Order of two Bloch levels at k = (1/2, 1/2, 0) in a body-centred orthorhombic lattice with space group Imm2

A particle in the infinite continuum has H = −∇² + V, with

V = 0.6 C₁ − 0.6 C₂ − 0.6 C₃
C₁ = cos x cos y
C₂ = cos y cos z
C₃ = cos x sin z

The coordinates are the phases bᵢ·r of the conventional cell's reciprocal basis, so ∇² = ∂x² + 0.75∂y² + 1.25∂z², with energies in units of ħ²b₁²/2m. Reciprocal vectors G = (h, j, l) have integer entries with h + j + l even, and |G|² = h² + 0.75j² + 1.25l².

At Bloch vector k = (1/2, 1/2, 0), sector A is odd under (x, y, z) → (−x, −y, z). Sector B is even under (−x, −y, z). Bound their lowest levels, E_A and E_B, and Δ = E_B − E_A.

Bounds are rounded outwards (lower ones down, upper ones up). Percentages, and bounds on Δ for this V, come from the printed numbers.

Term by term V ≥ −(0.6×1 + 0.6×1 + 0.6×1) = −1.8, and subdividing the cell proves V ≥ v = −1.45.

Sector A has symmetrized waves of kinetic energy 0.4375, 1.6875, 1.6875, …, of which 14 are needed.

function | kinetic energy t | mean square
f₁ = sin(x/2 + y/2) | 0.4375 | 1/2
f₂ = sin(x/2 − y/2) sin z | 1.6875 | 1/4
f₃ = sin(x/2 − y/2) cos z | 1.6875 | 1/4
f₄ = sin(x/2 − 3y/2) | 1.9375 | 1/2
f₅ = sin(3x/2 − y/2) | 2.4375 | 1/2
f₆ = sin(x/2 + 3y/2) sin z | 3.1875 | 1/4
f₇ = sin(x/2 + 3y/2) cos z | 3.1875 | 1/4
f₈ = sin(3x/2 + y/2) sin z | 3.6875 | 1/4
f₉ = sin(3x/2 + 3y/2) | 3.9375 | 1/2
f₁₀ = sin(3x/2 − 3y/2) sin z | 5.1875 | 1/4
f₁₁ = sin(x/2 + y/2) sin 2z | 5.4375 | 1/4
f₁₂ = sin(x/2 + y/2) cos 2z | 5.4375 | 1/4
f₁₃ = sin(x/2 − 3y/2) sin 2z | 6.9375 | 1/4
f₁₄ = sin(3x/2 − y/2) cos 2z | 7.4375 | 1/4

C₁f₁ = −(1/4) f₁ − (1/4) f₄ + (1/4) f₅ + (1/4) f₉
C₂f₁ = (1/2) f₃ + (1/2) f₇
C₃f₁ = −(1/2) f₂ + (1/2) f₈
Vf₁ = −0.15 f₁ + 0.3 f₂ − 0.3 f₃ − 0.15 f₄ + 0.15 f₅ − 0.3 f₇ − 0.3 f₈ + 0.15 f₉
C₁f₂ = −(1/4) f₂ − (1/4) f₆ + (1/4) f₈ + (1/4) f₁₀
C₂f₂ = (1/4) f₁₁ + (1/4) f₁₃
C₃f₂ = −(1/4) f₁ + (1/4) f₅ + (1/4) f₁₂ − (1/4) f₁₄
Vf₂ = 0.15 f₁ − 0.15 f₂ − 0.15 f₅ − 0.15 f₆ + 0.15 f₈ + 0.15 f₁₀ − 0.15 f₁₁ − 0.15 f₁₂ − 0.15 f₁₃ + 0.15 f₁₄

So f₁ has energy θ = 0.4375 − 0.15 = 0.2875, and squared couplings (after normalization) w₂ = 0.3²/2 = 0.045, w₃ = 0.3²/2 = 0.045, w₄ = 0.15² = 0.0225, w₅ = 0.15² = 0.0225, w₇ = 0.3²/2 = 0.045, w₈ = 0.3²/2 = 0.045 and w₉ = 0.15² = 0.0225. Orthogonal to f₁ and f₂, H ≥ t + v ≥ 1.6875 − 1.45 = 0.2375. So E = −0.039 is a lower bound if the Schur complement of H − E on f₁ and f₂ is nonnegative. Each other function lowers that by at most the product of its couplings over t + v − E, which leaves 1/2 × [[a, b], [b, c]], with
a = 0.3265 − 0.045/0.2765 − 0.0225/0.5265 − 0.0225/1.0265 − 0.045/1.7765 − 0.045/2.2765 − 0.0225/2.5265 ≥ 0.045
c = 0.78825 − 0.0225/1.0265 − 0.01125/1.7765 − 0.01125/2.2765 − 0.01125/3.7765 − 0.0225/4.0265 − 0.01125/5.5265 − 0.01125/6.0265 ≥ 0.7425
|b| = |0.15 + 0.0225/1.0265 + 0.0225/2.2765| ≤ 0.1819
As a > 0 and ac ≥ b², E_A ≥ −0.039. From above, f₁ + u f₂ has energy (0.2875 + 0.3 u + 0.76875 u²)/(1 + 0.5 u²), and u = −0.23 gives E_A ≤ 0.253.

Sector B starts at t = 0.4375, 1.6875, 1.6875, …, of which 14 are needed.

function | t | mean square
g₁ = cos(x/2 + y/2) | 0.4375 | 1/2
g₂ = cos(x/2 − y/2) cos z | 1.6875 | 1/4
g₃ = cos(x/2 − y/2) sin z | 1.6875 | 1/4
g₄ = cos(x/2 − 3y/2) | 1.9375 | 1/2
g₅ = cos(3x/2 − y/2) | 2.4375 | 1/2
g₆ = cos(x/2 + 3y/2) cos z | 3.1875 | 1/4
g₇ = cos(3x/2 + y/2) cos z | 3.6875 | 1/4
g₈ = cos(3x/2 + y/2) sin z | 3.6875 | 1/4
g₉ = cos(3x/2 + 3y/2) | 3.9375 | 1/2
g₁₀ = cos(3x/2 − 3y/2) cos z | 5.1875 | 1/4
g₁₁ = cos(x/2 + y/2) cos 2z | 5.4375 | 1/4
g₁₂ = cos(x/2 + y/2) sin 2z | 5.4375 | 1/4
g₁₃ = cos(x/2 − 3y/2) cos 2z | 6.9375 | 1/4
g₁₄ = cos(3x/2 − y/2) sin 2z | 7.4375 | 1/4

C₁g₁ = (1/4) g₁ + (1/4) g₄ + (1/4) g₅ + (1/4) g₉
C₂g₁ = (1/2) g₂ + (1/2) g₆
C₃g₁ = (1/2) g₃ + (1/2) g₈
Vg₁ = 0.15 g₁ − 0.3 g₂ − 0.3 g₃ + 0.15 g₄ + 0.15 g₅ − 0.3 g₆ − 0.3 g₈ + 0.15 g₉
C₁g₂ = (1/4) g₂ + (1/4) g₆ + (1/4) g₇ + (1/4) g₁₀
C₂g₂ = (1/4) g₁ + (1/4) g₄ + (1/4) g₁₁ + (1/4) g₁₃
C₃g₂ = (1/4) g₁₂ + (1/4) g₁₄
Vg₂ = −0.15 g₁ + 0.15 g₂ − 0.15 g₄ + 0.15 g₆ + 0.15 g₇ + 0.15 g₁₀ − 0.15 g₁₁ − 0.15 g₁₂ − 0.15 g₁₃ − 0.15 g₁₄

Here θ = 0.4375 + 0.15 = 0.5875, and w₂ = 0.3²/2 = 0.045, w₃ = 0.3²/2 = 0.045, w₄ = 0.15² = 0.0225, w₅ = 0.15² = 0.0225, w₆ = 0.3²/2 = 0.045, w₈ = 0.3²/2 = 0.045 and w₉ = 0.15² = 0.0225. Keeping g₁ and g₂, with E = 0.103 below 1.6875 − 1.45:
a = 0.4845 − 0.045/0.1345 − 0.0225/0.3845 − 0.0225/0.8845 − 0.045/1.6345 − 0.045/2.1345 − 0.0225/2.3845 ≥ 0.0079
c = 0.86725 − 0.0225/0.3845 − 0.01125/1.6345 − 0.01125/2.1345 − 0.01125/3.6345 − 0.0225/3.8845 − 0.01125/5.3845 − 0.01125/5.8845 ≥ 0.7836
|b| = |−0.15 + 0.0225/0.3845 + 0.0225/1.6345| ≤ 0.0778
As a > 0 and ac ≥ b², E_B ≥ 0.103. From above, g₁ + u g₂ has energy (0.5875 − 0.3 u + 0.91875 u²)/(1 + 0.5 u²), and u = 0.23 gives E_B ≤ 0.553.

So far −0.15 ≤ Δ ≤ 0.592, which leaves the order open. Now let P project on a sector's n functions of least kinetic energy, listed above or not. Ritz's upper bound ignores the rest. Schur's lower bound keeps the couplings to them, but lowers V to −1.45 among them. Aronszajn's lowers W = V + 1.45 ≥ 0 to WP(PWP)⁻¹PW, and also bounds the second level, which Temple's inequality needs.

sector | n | Ritz (upper) | Schur | Aronszajn | Temple | (upper − best lower)/splitting | time
A | 1 | 0.29 | −0.10 | −0.05 | no bound | 103% | 6 ms
A | 3 | 0.22 | 0.04 | 0.06 | −0.37 | 48% | 5 ms
A | 7 | 0.166 | 0.125 | 0.128 | 0.091 | 11% | 4 ms
A | 17 | 0.1414 | 0.1399 | 0.1399 | 0.1349 | 0.45% | 7 ms
A | 38 | 0.140189 | 0.140168 | 0.140168 | 0.140025 | 0.0063% | 11 ms
A | 87 | 0.14017083 | 0.14017078 | 0.14017078 | 0.14017025 | 1.5×10⁻⁵% | 18 ms
B | 1 | 0.59 | 0.02 | 0.08 | no bound | 154% | 5 ms
B | 3 | 0.52 | 0.32 | 0.35 | −1.89 | 51% | 5 ms
B | 7 | 0.492 | 0.456 | 0.458 | 0.427 | 10% | 5 ms
B | 17 | 0.47184 | 0.47085 | 0.47087 | 0.46697 | 0.29% | 6 ms
B | 38 | 0.471071 | 0.471057 | 0.471057 | 0.470952 | 0.0042% | 9 ms
B | 87 | 0.47105885 | 0.47105881 | 0.47105881 | 0.47105837 | 1.2×10⁻⁵% | 19 ms

Hence 0.33088798 ≤ Δ ≤ 0.33088807, and A is lower. Among all the levels at this k (uncertified), E_A is band 1 and E_B is band 2.

First-order perturbation theory gives Δ = 0.3. Second order gives 0.2875 − 0.09/1.25 − 0.0225/1.5 − 0.0225/2 − 0.045/2.75 − 0.045/3.25 − 0.0225/3.5 ≈ 0.1526 for A, which is provably too high, by about 3.8% of |Δ|. For B it gives 0.5875 − 0.09/1.25 − 0.0225/1.5 − 0.0225/2 − 0.045/2.75 − 0.045/3.25 − 0.0225/3.5 ≈ 0.4526, which is provably too low, by about 5.6% of |Δ|.

With λV in place of V, second order predicts Δ ≈ 0.3 λ.

λ | predicted | certified Δ
−1 | −0.300 | [−0.331, −0.330]
0.25 | 0.0750 | [0.0755, 0.0756]
0.5 | 0.150 | [0.154, 0.155]
1 | 0.300 | [0.330, 0.331]
2 | 0.600 | [0.770, 0.771]
4 | 1.20 | [1.73, 1.74]